Bound states of a tree with four attractive vertices and four leads

The wires are AB, CD, CE, CF of length 1; BC of length 2. Half-infinite leads start at B (two of them), C and E. A continuous ψ has the energy ∫ψ′² + Σαψ(vertex)², with α = −2 at A, B, D and E; α = 0 at C and F. Count the levels λ = −κ² below the continuum, and bound them.

Bounds on λ and κ are rounded outwards (lower ones down, upper ones up), and for the supersolution κ coth κℓ is rounded down and κ/sinh κℓ up. Percentages and factors come from the printed bounds, and are rounded up.

For given vertex values, named after the vertices, the least energy is approached with ψ linear on the wires and nearly constant on the leads:

−A² − B²/2 + 7C²/2 − D² − E² + F² − 2AB − BC − 2CD − 2CE − 2CF
= −(A + B)² + (1/2)(B − C)² − (D + C)² − (E + C)² + 5(C − F/5)² + (4/5)F².

With three negative squares, there are exactly three negative levels.

Cutting every wire at its midpoint lowers all levels, and forcing ψ = 0 at a vertex's neighbours raises the lowest. Either way, each attractive vertex is left at the centre of a star, whose κ solves one equation.

vertex | cut star | pinned star
A, D | κ[tanh(κ/2)] = 2, κ ≤ 2.4 | κ[coth(κ)] = 2, κ ≥ 1.91
B | κ[2 + tanh(κ/2) + tanh(κ)] = 2, κ ≤ 0.685 | κ[2 + coth(κ) + coth(2κ)] = 2, κ ≥ 0.224
E | κ[1 + tanh(κ/2)] = 2, κ ≤ 1.279 | κ[1 + coth(κ)] = 2, κ ≥ 0.796

So −5.76 ≤ λ₁ ≤ −3.64.

For given vertex values, the least energy plus κ²∫ψ² is a quadratic form. Its matrix Q has the diagonal α + κ×(leads) + Σκ coth κℓ and the off-diagonals −κ/sinh κℓ. At κ = 1.98, (κ coth κℓ, κ/sinh κℓ) is (2.056, 0.558) for ℓ = 1; (1.981, 0.076) for ℓ = 2. Rounded down and applied to (20, 2, 1, 10, 1, 1), Q gives

A: 0.056×20 − 0.558×2 = 0.004
B: 5.997×2 − 0.558×20 − 0.076×1 = 0.758
C: 10.129×1 − 0.076×2 − 0.558×(10 + 1 + 1) = 3.281
D: 0.056×10 − 0.558×1 = 0.002
E: 2.036×1 − 0.558×1 = 1.478
F: 2.056×1 − 0.558×1 = 1.498

Such a positive vector with no negative row (a supersolution) makes Q positive semidefinite, so λ₁ ≥ −3.9204. In general Q has one negative pivot for each level below −κ². Take the pivots from A to F.

At κ = 1.975 they are 0.053, 0.035, 9.95, 0.021, 1.95, 1.97, and at 1.974 the negative one is B's −0.076, so −3.9007 ≤ λ₁ ≤ −3.8966.
At κ = 1.953 they are 0.033, −3.73, 10.0, 0.0013, 1.15, 0.577, and at 1.952 the negative ones are B's −4.0 and E's −1.1, so −3.8143 ≤ λ₂ ≤ −3.8103.
At κ = 0.884 they are −0.752, 2.98, 5.53, −0.892, 0.014, 0.108, and at 0.883 the negative ones are A's −0.75, D's −0.89 and F's −0.037, so −0.7815 ≤ λ₃ ≤ −0.7796.

Against those upper bounds, κ² of the deepest cut stars overstates the binding energies by at most 48%, 52% and a factor of 2.1, and the supersolution, with κ set just above the numerical ground state's, overstates the first by at most 0.62%.

With R the inverse of the zero-energy form's matrix, changing one α by −1/Rᵥᵥ makes that form singular, and a level passes through zero.

vertex | α | Rᵥᵥ | the count becomes
A | −2 | 5/4 | 4 for α < −14/5
B | −2 | 9/4 | 4 for α < −22/9 ≈ −2.44
C | 0 | 1/4 | 4 for α < −4
D | −2 | −3/4 | 2 for α ≥ −2/3
E | −2 | −3/4 | 2 for α ≥ −2/3
F | 0 | 5/4 | 4 for α < −4/5